Grand potential of free fermions on the deltoidal trihexagonal lattice with two types of bond at T = 1

The infinite deltoidal trihexagonal lattice has sites A to F in each cell (r₁,r₂). With a bare letter meaning cell 0, the bonds of type 1 are the translates of A–B, A–C, A–F(0,−1), B–D(−1,0), B–E, C–D, C–E(1,−1), D–F and E–F; those of type 2 are the translates of B–E(0,−1), C–E and E–F(−1,0). Spinless fermions hop with the one-particle matrix h, whose elements are −3 on type 1 and −1 on type 2, with site energies 1 measured from the chemical potential. With Boltzmann's constant 1, bound W = 1/2 − T ln 2 − Ω, where Ω is the grand potential per site.

Bounds are rounded outwards (lower ones down, upper ones up), and the gaps between them come from the printed numbers.

Over h's eigenvalues ε, Ω = ⟨ε⟩/2 − T⟨ln 2cosh(ε/2T)⟩. So W is the mean of g(x) = ln cosh((1/2)√x) over the spectrum of x = h². As a sum of T ln(1 + x/ν²) over Matsubara frequencies ν, g has derivatives of alternating sign. The absolute entries of h map the site weights (4, 4, 4, 4, 5, 4) to (40, 48, 48, 40, 53, 48), at most 12 times as much, so x ≤ 144.

Summing the squares in a row of hᵏ gives the diagonal of h²ᵏ.
At A and D, h²: 3×3² + 1² = 28; h⁴: 28² + 3×12² + 3×9² + 3×6² = 1567; h⁶: 3×165² + 82² + 3×63² + 3×39² + 6×36² + 3×27² + 3×12² = 115264.
At B, C and F, h²: 3×3² + 2×1² = 29; h⁴: 29² + 4×12² + 2×9² + 3×6² + 2×3² + 2² + 2×1² = 1711.
At E, h²: 3×3² + 4×1² = 31; h⁴: 31² + 6×12² + 3×6² + 6×3² + 3×2² = 1999; h⁶: 3×174² + 3×114² + 91² + 6×48² + 6×36² + 15×9² + 9×3² = 160993.

For k = 0, 1, …, the moments mₖ = ⟨xᵏ⟩ begin 1, 29, 1711, 130507, 11353775, 1070266339, 106451126545, 10995605546885. The means of (144 − x)xᵏ begin 115, 2465, 115877, 7439233, 564677261, 47667226271.

A Gauss, Radau or Lobatto rule replaces the spectrum by a few weighted nodes with the same moments up to order K, fixing none, one or both ends of x's range as nodes. The others are the roots of a polynomial that is orthogonal under the weight which vanishes at those ends. The rule integrates a Hermite interpolant of g, whose remainder has one sign, so rules with a node at 0 give lower bounds and the others upper bounds.
K = 1: Lobatto gives (115/144) g(0) + (29/144) g(144), so W ≥ 1.068.
   Gauss gives g(29), so W ≤ 2.005.
K = 2: Radau gives (30/59) g(0) + (29/59) g(59), so W ≥ 1.547.
   Radau gives 0.9383 g(493/23) + (174/2819) g(144) ≈ 1.531 + 0.328, so W ≤ 1.859.
K = 3: Lobatto gives 0.4345 g(0) + 0.5406 g(47.01) + 0.02490 g(144) ≈ 0 + 1.479 + 0.132, so W ≥ 1.611.
   Gauss, from the roots of 435x² − 40444x + 428591, gives 0.75499 g(12.197) + 0.24501 g(80.777) ≈ 0.818 + 0.931, so W ≤ 1.749.
K = 4: Radau, from the roots of x² − 123.62x + 2793.1, gives 0.3291 g(0) + 0.5299 g(29.76) + 0.1410 g(93.86) ≈ 0 + 1.080 + 0.585, so W ≥ 1.665.
   Radau, from the roots of x² − 78.607x + 677.31, gives 0.68867 g(9.851) + 0.30056 g(68.76) + 0.010768 g(144) ≈ 0.633 + 1.038 + 0.057, so W ≤ 1.728.

Gaps are relative to the last row's midpoint, W ≈ 1.70, and some odd K are skipped.
K | W ≥ | W ≤ | gap/W
5 | 1.677 | 1.709 | 1.9%
6 | 1.689 | 1.705 | 0.94%
7 | 1.6915 | 1.6992 | 0.45%
8 | 1.6941 | 1.6981 | 0.24%
10 | 1.6954 | 1.6965 | 0.065%
12 | 1.69575 | 1.69605 | 0.018%
14 | 1.695843 | 1.695927 | 0.0049%
16 | 1.695870 | 1.695895 | 0.0015%
18 | 1.6958783 | 1.6958854 | 0.00042%
20 | 1.6958806 | 1.6958828 | 0.00013%
These rules and 20 exact moments took 0.4 s. The high-temperature series begins with about 3.625 − 8.911 + 45.31 − 299.2 ≈ −259.2, with growing terms. At K = 8, knowing only x ≤ 288 gives W ≤ 1.6987, and having no ceiling W ≤ 1.6992, which multiply the gap by 1.2 and 1.3.

The derivatives of ½√x tanh(√x/2T) and of √x alternate too. At K = 20, the first gives the energy −1.711454 ≤ ⟨H − μN⟩ ≤ −1.711429 per site, hence for the entropy s = (⟨H − μN⟩ − Ω)/T, 0.177573 ≤ s ≤ 0.177601. The second gives −1.811 ≤ Ω ≤ −1.795 at T = 0.